Electron capture from hydrogen (n = 1) into B⁴⁺ (n = 4)

An electron in ℝ³ has H = −½Δ − 5/r_A − 1/r_B in atomic units, with A and B fixed R apart. In ξ = (r_A+r_B)/R and η = (r_B−r_A)/R, the level 4fσ of BH⁵⁺ has axial angular momentum m = 0, no node in ξ and 3 nodes in η, and 5gσ has one more in η (the names are those of the united atom). How close do their energies E come for 10 ≤ R ≤ 15?

Bounds are rounded outwards (lower ones down, upper ones up). Percentages and the tables' bounds on the gap come from the printed numbers.

A's n = 4 parabolic state with n₁ = 0, n₂ = 3 has E ≈ −25/32 − 1/R − 18/(5R²) − 312/(25R³), and B's n = 1 state with n₂ = 0 has E ≈ −1/2 − 5/R. To order 1/R these uncertified curves meet at 4/(9/32) = 14.2, and with all their terms at 13.0. Their combinations have 3 + 0 = 3 or 4 nodes in η.

With E = −2p²/R², 2r_Ar_B(H−E) is the sum of X = −∂(ξ²−1)∂ + p²(ξ²−1) − 6Rξ on ξ > 1 and Y = −∂(1−η²)∂ + p²(1−η²) − 4Rη on |η| < 1. Both levels use X's lowest eigenvalue α, with Y's fourth or fifth β. Those never coincide, so 4fσ and 5gσ can't cross. As α + β grows with p and vanishes at a level, the level is above a trial energy exactly when α + β > 0 there. On Laguerre and Legendre series, X and Y are diagonal plus a sum of squares. Dropping the squares beyond a cut gives exact floors under α and β, and zeroing the coefficients beyond it gives ceilings.
At R = 12.97 and p = 8.64, 4fσ has α ≤ −64.45 and β ≤ 64.34, so α + β ≤ −0.11, and 5gσ has α ≥ −64.46 and β ≥ 64.51, so α + β ≥ 0.05. In Y, 74.65(1−η²) − 51.88η crests at η = −0.35 with the value 83.7, 19.4 above 4fσ's β ≈ 64.3, so the electron has to tunnel from B to A.

At 12.97, cuts at N Laguerre and L Legendre terms give:
N | L | 4fσ | 5gσ | apart by at least | time
2 | 8 | [−3.76, −0.88] | [−1.50, −0.72] | overlap | 7 ms
2 | 10 | [−1.49, −0.88] | [−0.96, −0.82] | overlap | 7 ms
2 | 12 | [−0.935, −0.888] | [−0.892, −0.878] | overlap | 7 ms
2 | 14 | [−0.8942, −0.8897] | [−0.8901, −0.8855] | overlap | 8 ms
3 | 16 | [−0.89023, −0.89017] | [−0.88596, −0.88591] | 0.00421 | 8 ms
3 | 18 | [−0.89019, −0.89017] | [−0.88593, −0.88591] | 0.00424 | 9 ms

From 10 to 15 the two trade places. The last column has each one's probability (uncertified) of being on B's side of the crest in Y's potential.
R | 4fσ | 5gσ | gap ≤ | on B
10 | [−1.010, −1.009] | [−0.934, −0.933] | 0.077 | 0.93, 0.08
12.5 | [−0.904, −0.903] | [−0.894, −0.893] | 0.011 | 0.90, 0.10
12.8 | [−0.8944, −0.8943] | [−0.8890, −0.8889] | 0.0055 | 0.73, 0.27
12.97 | [−0.890179, −0.890178] | [−0.885920, −0.885919] | 0.00426 | 0.42, 0.58
13.2 | [−0.8864, −0.8863] | [−0.8803, −0.8802] | 0.0062 | 0.09, 0.91
13.5 | [−0.883, −0.882] | [−0.873, −0.872] | 0.011 | 0.02, 0.98
15 | [−0.870, −0.869] | [−0.835, −0.834] | 0.036 | <0.01, >0.99

A table says nothing between its rows, but the product RE falls as R grows, by the virial theorem. So on a stretch [x, y] the gap is at least (y × 5gσ's floor at y − x × 4fσ's ceiling at x)/y. For instance,
on [14.49, 15], (14.49×0.873 − 15×0.835)/15 ≥ 0.00831;
on [14.12, 14.49], (14.12×0.876 − 14.49×0.847)/14.49 ≥ 0.00663;
on [13.85, 14.12], (13.85×0.879 − 14.12×0.856)/14.12 ≥ 0.00619;
on [12.983, 13.012], (12.983×0.8899 − 13.012×0.8851)/13.012 ≥ 0.00281;
on [12.954, 12.983], (12.954×0.8905 − 12.983×0.8857)/12.983 ≥ 0.00281;
on [12.924, 12.954], (12.924×0.8911 − 12.954×0.8863)/12.954 ≥ 0.00273;
on [10.03, 10.86], (10.03×1.007 − 10.86×0.918)/10.86 ≥ 0.0120;
on [10, 10.03], (10×1.009 − 10.03×0.934)/10.03 ≥ 0.0719.
30 stretches prove a gap of at least 0.00250, 67 stretches (1.0 s) prove 0.00400, and 133 stretches (1.7 s) prove 0.00420. So the least gap is in [0.00420, 0.00426], which fixes it to 1.4%; its top end is 0.85% of hydrogen's n = 1 binding energy.

The slopes of the two series differ by 4/R² − 7.2/R³ − 37.4/R⁴ = 0.0191 at R = 13.0. With that, Landau–Zener theory (no bound) gives even odds of capture in one passage at the radial speed π(0.00426)²/(2 ln 2 × 0.0191) = 0.0022.